Quantum bond vibrations in a C₂₀H₁₄⁻ skeleton with two six-membered rings, one seven-membered ring and one eight-membered ring

In a Su–Schrieffer–Heeger model without Coulomb terms, 21 π electrons in all, each of spin ½, move on 20 carbon atoms, bonded along 1–2–3–4–5–6–7–8–9–10–11–12–13–3, 1–16–15–14–12, 7–13, 10–20–19–18–17–11. The one-electron matrix h has −t on each of the 23 bonds, and each t is the coordinate of its own untruncated oscillator, with the potential (t − 1)²/κ and the quantum ω. In units of an unstrained bond's hopping, κ = 0.8 and ω = 0.05. Enclose the ground energy E, counted from the free oscillators' zero-point energy.

Bounds are rounded outwards (lower ones down, upper ones up), and both terms of a bond's energy are rounded so as to lower it. The tables' gaps come from the printed numbers.

At t = 1, det(x + h) = x²⁰ − 23x¹⁸ + 221x¹⁶ − 1161x¹⁴ − 2x¹³ + 3662x¹² + 22x¹¹ − 7156x¹⁰ − 96x⁹ + 8599x⁸ + 210x⁷ − 6057x⁶ − 240x⁵ + 2228x⁴ + 134x³ − 319x² − 28x + 4. The occupied Hückel levels are −2.484, −2.127, −1.841, −1.608, −1.496, −1.285, −1.117, −0.945, −0.575, −0.078, 0.182, the last singly, which before rounding give −26.932. A Lewis structure that doubles 1–16, 2–3, 4–5, 6–7, 8–9, 10–20, 11–17, 12–13, 14–15, at t = 1.8, gives E ≤ −9·2.8 = −25.2.

At any geometry the electrons' energy is at least −tr|X| + μ, with X = h − μ, and tr|X| ≤ tr(A + XA⁻¹X)/2 for every matrix A > 0. That is quadratic in the t's, so H lies above a set of softened harmonic oscillators. For μ = 0 and a diagonal A, each atom adds −A/2. A bond gains −ct², with c the mean of 1/A on its two atoms, and its ground energy is −c/(1 − κc) + (ω/2)(√(1 − κc) − 1).
A = 2.3, as in McClelland's bound, gives E ≥ −20·1.15 − 23(0.6667 + 0.0049) = −38.4468. Better, take A = 2.2 on the 14 atoms with two bonds and 2.6 on the six atoms with three bonds:
ten bonds of type 2–2: c = 5/11, 1 − κc = 7/11, energy −0.7143 − 0.0051
eight bonds of type 2–3: c = 60/143, 1 − κc = 95/143, energy −0.6316 − 0.0047
five bonds of type 3–3: c = 5/13, 1 − κc = 9/13, energy −0.5556 − 0.0042
So E ≥ −(14·2.2 + 6·2.6)/2 − 10·0.7194 − 8·0.6363 − 5·0.5598 = −38.2834.

From above, relaxing the bonds to t = 1 + κp, with p the bond order, moves the levels to −3.56, −3.14, −2.73, −2.38, −2.21, −1.88, −1.64, −1.44, −0.96, −0.25, 0.35, at an elastic cost of 6.572. From the unrounded levels, that determinant gives E ≤ −33.453, and mixing in states with one phonon and one electron–hole pair gives E ≤ −33.498 (40 ms). The tables give upper minus lower bound relative to the upper bound's gain over Hückel, here 6.566. The choice A = |X|, with μ at the Fermi level, makes the inequality exact at one geometry, but here μ lies on the half-filled level, so |X| is singular. The first two rows are worked above, and the last bound is a separate certificate with a full matrix A.
A | E ≥ | gap
a number | −38.4468 | 75%
by number of bonds | −38.2834 | 73%
optimized (0.3 s) | −33.837 | 5.2%

The optimized A leaves frequencies of 0.07 to 0.83 times ω. Against the determinant it loses 0.384, 42% of that in the potential's minimum and 58% in zero-point energy, while the phonon admixture gains 0.045. Uncertified:
bonds | relaxed t | mean t in the lower bound
1–2 | 1.60 | 1.57
1–16 | 1.41 | 1.42
2–3 | 1.34 | 1.35
3–4 | 1.48 | 1.47
3–13 | 1.43 | 1.42
4–5, 17–18 | 1.54 | 1.54
5–6 | 1.52 | 1.51
6–7, 11–17 | 1.49 | 1.49
7–8, 9–10 | 1.29 | 1.30
7–13 | 1.47 | 1.46
8–9 | 1.69 | 1.68
10–11 | 1.45 | 1.44
10–20 | 1.51 | 1.50
11–12 | 1.33 | 1.32
12–13 | 1.31 | 1.32
12–14 | 1.53 | 1.51
14–15 | 1.44 | 1.45
15–16 | 1.56 | 1.53
18–19 | 1.51 | 1.51
19–20 | 1.53 | 1.53

one change | range of relaxed t | E ≥, optimized A | E ≤ | gap
ω = 0.03 | as above | −33.749 | −33.480 | 4.1%
ω = 0.3 | as above | −34.822 | −33.685 | 17%
ω = 0.5 | as above | −35.510 | −33.806 | 25%
ω = 1 | as above | −37.060 | −34.043 | 42%
κ = 0.1 | 1.04 to 1.08 | −27.825 | −27.749 | 9.3%
κ = 0.2 | 1.08 to 1.16 | −28.686 | −28.567 | 7.3%
κ = 0.3 | 1.12 to 1.25 | −29.544 | −29.386 | 6.4%
κ = 1.2 | 1.39 to 2.07 | −37.319 | −36.808 | 5.2%
κ = 1.5 | 1.45 to 2.36 | −39.959 | −39.301 | 5.3%